A quantum dot of 18 unit cubes in two layers

Layer 1:
· · A B ·
C D E F ·
G H I J ·

Layer 2:
· · K L M
· N O P ·
· · Q R ·

Layers are stacked along z, with x to the right and y up the page. Bound the lowest eigenvalue λ of the continuum −∇² in the union of A to R, with ψ = 0 on its surface. How is the kinetic energy shared between the directions?

Bounds, including the ranges in percent, are rounded outwards (lower ones down, upper ones up). Gaps and those ranges come from the printed bounds.

Enlarging the dot lowers λ, so the enclosing 5×3×2 box gives λ ≥ π²(1/25 + 1/9 + 1/4) ≥ 3.958. The ball of the same volume 18, with a radius just under 1.6258, lies lower too (Faber–Krahn), so λ ≥ π²/1.6258² ≥ 3.733. Along a wall-to-wall chord of length ℓ, the kinetic energy is at least π²/ℓ² per unit probability. Summed over the axis-parallel chords through a point, 1/ℓ² is 1/16 + 1/9 + 1/4 = 61/144 in E, F, I and J; 1/9 + 1/9 + 1/4 = 17/36 in K, L, O and P; 1/16 + 1/4 + 1/4 = 9/16 in D; 1/9 + 1/4 + 1/4 = 11/18 in A, B, Q and R; 1/16 + 1/4 + 1 = 21/16 in C, G and H; 1/9 + 1/4 + 1 = 49/36 in N; and no less in M. So λ ≥ 61π²/144 ≥ 4.180.

A plane section, which costs at least its own lowest level (certified separately), can replace two of the chords. Each cube then pays for its section and for the chord normal to it.

normal | sections and their lower bounds | a cheapest cube | λ ≥
x | AEIKOQ, BFJLPR 3.56; DHN 9.58; CG 12.33; M 19.73 | E: 3.56 + π²/16 | 4.17
y | CDEFNOP 3.49; GHIJQR, ABKLM 4.69 | E: 3.49 + π²/9 | 4.58
z | ABCDEFGHIJ 2.53; KLMNOPQR 3.20 | A: 2.53 + π²/4 | 4.99

The inscribed 2×3×2 box ABEFIJKLOPQR gives λ ≤ 11π²/18 ≤ 6.032. A better trial state mixes the normalized ground states of three boxes, each extended by zero: u₁ on ABEFIJKLOPQR (2×3×2, level 6.032), u₂ on CDEFGHIJ (4×2×1, level 12.96) and u₃ on DEFNOP (3×1×2, level 13.44). Where they overlap, (∫uᵢuⱼ, ∫∇uᵢ·∇uⱼ) is (0.291, 1.23) for u₁u₂; (0.580, 2.71) for u₁u₃; (0.321, 1.79) for u₂u₃. These are rounded to the safe side, and ψ = 20u₁ + u₂ + 2u₃ has ∫ψ² ≥ 464.324 and ∫|∇ψ|² ≤ 2752.68, so λ ≤ 5.929.

Hersch's method gives each shared face its own number p, and adds p∫ψ² over that face to the energy on one side and −p∫ψ² on the other, which changes nothing in total. Each cube then separates into intervals with these Robin coefficients at their ends (∞ at walls), and λ is at least the lowest cube's level. The table gives each interval's two coefficients and its ground state, with rounded constants and coordinates measured within the cube, and adds up the exact levels, each rounded down.

cube | x ends: ground state | y | z | level ≥
A | (∞, 0.2): sin(1.69x) | (−1, ∞): (1−y) | (∞, 0.1): sin(1.63z) | 2.85 + 2.66 = 5.51
B | (−0.2, ∞): sin(1.43(1−x)) | (−0.6, ∞): sin(1.05(1−y)) | (∞, −0.1): sin(1.50z) | 2.05 + 1.10 + 2.26 = 5.41
C | (∞, −2.9): sinh(2.88x) | (0.8, ∞): sin(1.96(1−y)) | (∞, ∞): sin(πz) | −8.31 + 3.83 + 9.86 = 5.38
D | (2.9, −1.8): sinh(1.78x + 0.71) | (1.5, ∞): sin(2.17(1−y)) | (∞, 0.8): sin(1.96z) | −3.16 + 4.72 + 3.83 = 5.39
E | (1.8, 0.2): sin(1.17x + 0.57) | (0.6, 1): cos(1.18y − 0.47) | (∞, 0.1): sin(1.63z) | 1.35 + 1.38 + 2.66 = 5.39
F | (−0.2, ∞): sin(1.43(1−x)) | (0.6, 0.6): cos(1.04y − 0.52) | (∞, −0.1): sin(1.50z) | 2.05 + 1.08 + 2.26 = 5.39
G | (∞, −2.3): sinh(2.25x) | (∞, −0.8): sin(0.759y) | (∞, ∞): sin(πz) | −5.06 + 0.57 + 9.86 = 5.37
H | (2.3, −1.7): sinh(1.68x + 0.93) | (∞, −1.5): sinh(1.29y) | (∞, ∞): sin(πz) | −2.83 − 1.66 + 9.86 = 5.37
I | (1.7, 0.3): cos(1.20x − 0.96) | (∞, −0.6): sin(1.05y) | (∞, 0.3): sin(1.74z) | 1.44 + 1.10 + 3.03 = 5.57
J | (−0.3, ∞): sin(1.35(1−x)) | (∞, −0.6): sin(1.05y) | (∞, 0): sin(πz/2) | 1.82 + 1.10 + 2.46 = 5.38
K | (∞, 0.2): sin(1.69x) | (−0.9, ∞): sin(0.542(1−y)) | (−0.1, ∞): sin(1.50(1−z)) | 2.85 + 0.29 + 2.26 = 5.40
L | (−0.2, 3.7): sin(1.10(1−x) + 0.29) | (−0.4, ∞): sin(1.26(1−y)) | (0.1, ∞): sin(1.63(1−z)) | 1.21 + 1.59 + 2.66 = 5.46
M | (−3.7, ∞): sinh(3.70(1−x)) | (∞, ∞): sin(πy) | (∞, ∞): sin(πz) | −13.66 + 9.86 + 9.86 = 6.06
N | (∞, −2.3): sinh(2.25x) | (∞, ∞): sin(πy) | (−0.8, ∞): sin(0.759(1−z)) | −5.06 + 9.86 + 0.57 = 5.37
O | (2.3, 0.3): sin(1.29x + 0.51) | (0.8, 0.9): cos(1.22y − 0.58) | (−0.1, ∞): sin(1.50(1−z)) | 1.66 + 1.48 + 2.26 = 5.40
P | (−0.3, ∞): sin(1.35(1−x)) | (0.6, 0.4): cos(0.956y − 0.56) | (0.1, ∞): sin(1.63(1−z)) | 1.82 + 0.91 + 2.66 = 5.39
Q | (∞, 0.3): sin(1.74x) | (∞, −0.8): sin(0.759y) | (−0.3, ∞): sin(1.35(1−z)) | 3.03 + 0.57 + 1.82 = 5.42
R | (−0.3, ∞): sin(1.35(1−x)) | (∞, −0.6): sin(1.05y) | (0, ∞): cos(πz/2) | 1.82 + 1.10 + 2.46 = 5.38

Hence λ ≥ 5.37, set by G, H and N, which beats the planes' 4.99. Subdividing tightens this. Each row below uses the optimal p on its grid for the lower bound, and Rayleigh–Ritz with piecewise triquadratic functions for the upper one. Graded parts grow as 1:3:5 from both ends.

parts per side | numbers p | functions | lower | upper | gap/upper | time
1 | 29 | 63 | 5.43 | 5.70 | 4.7% | 10 ms
2 equal | 332 | 791 | 5.49 | 5.64 | 2.7% | 60 ms
4 equal | 3056 | 7695 | 5.551 | 5.622 | 1.3% | 1.1 s
4 graded | 3056 | 7695 | 5.570 | 5.617 | 0.84% | 1.2 s
6 graded | 10764 | 27623 | 5.589 | 5.614 | 0.45% | 12 s

Let T be the ground state's kinetic energy along one axis. Multiplying that term by t is the same as dividing lengths along the axis by √t, and the new level is at most 5.614 + (t − 1)T.

axis | t | lower | upper | hence
x | 0.64 | 4.906 | 4.934 | T ≤ 1.97
x | 1.44 | 6.319 | 6.392 | T ≥ 1.60
y | 0.64 | 5.092 | 5.142 | T ≤ 1.45
y | 1.44 | 6.110 | 6.155 | T ≥ 1.12
z | 0.64 | 4.652 | 4.701 | T ≤ 2.68
z | 1.44 | 6.675 | 6.722 | T ≥ 2.41

With 5.589 ≤ λ ≤ 5.614, T is 28% to 36% of λ along x (the best trial state has 32.6%), 19% to 26% of λ along y (the best trial state has 22.4%) and 42% to 48% of λ along z (the best trial state has 45.0%).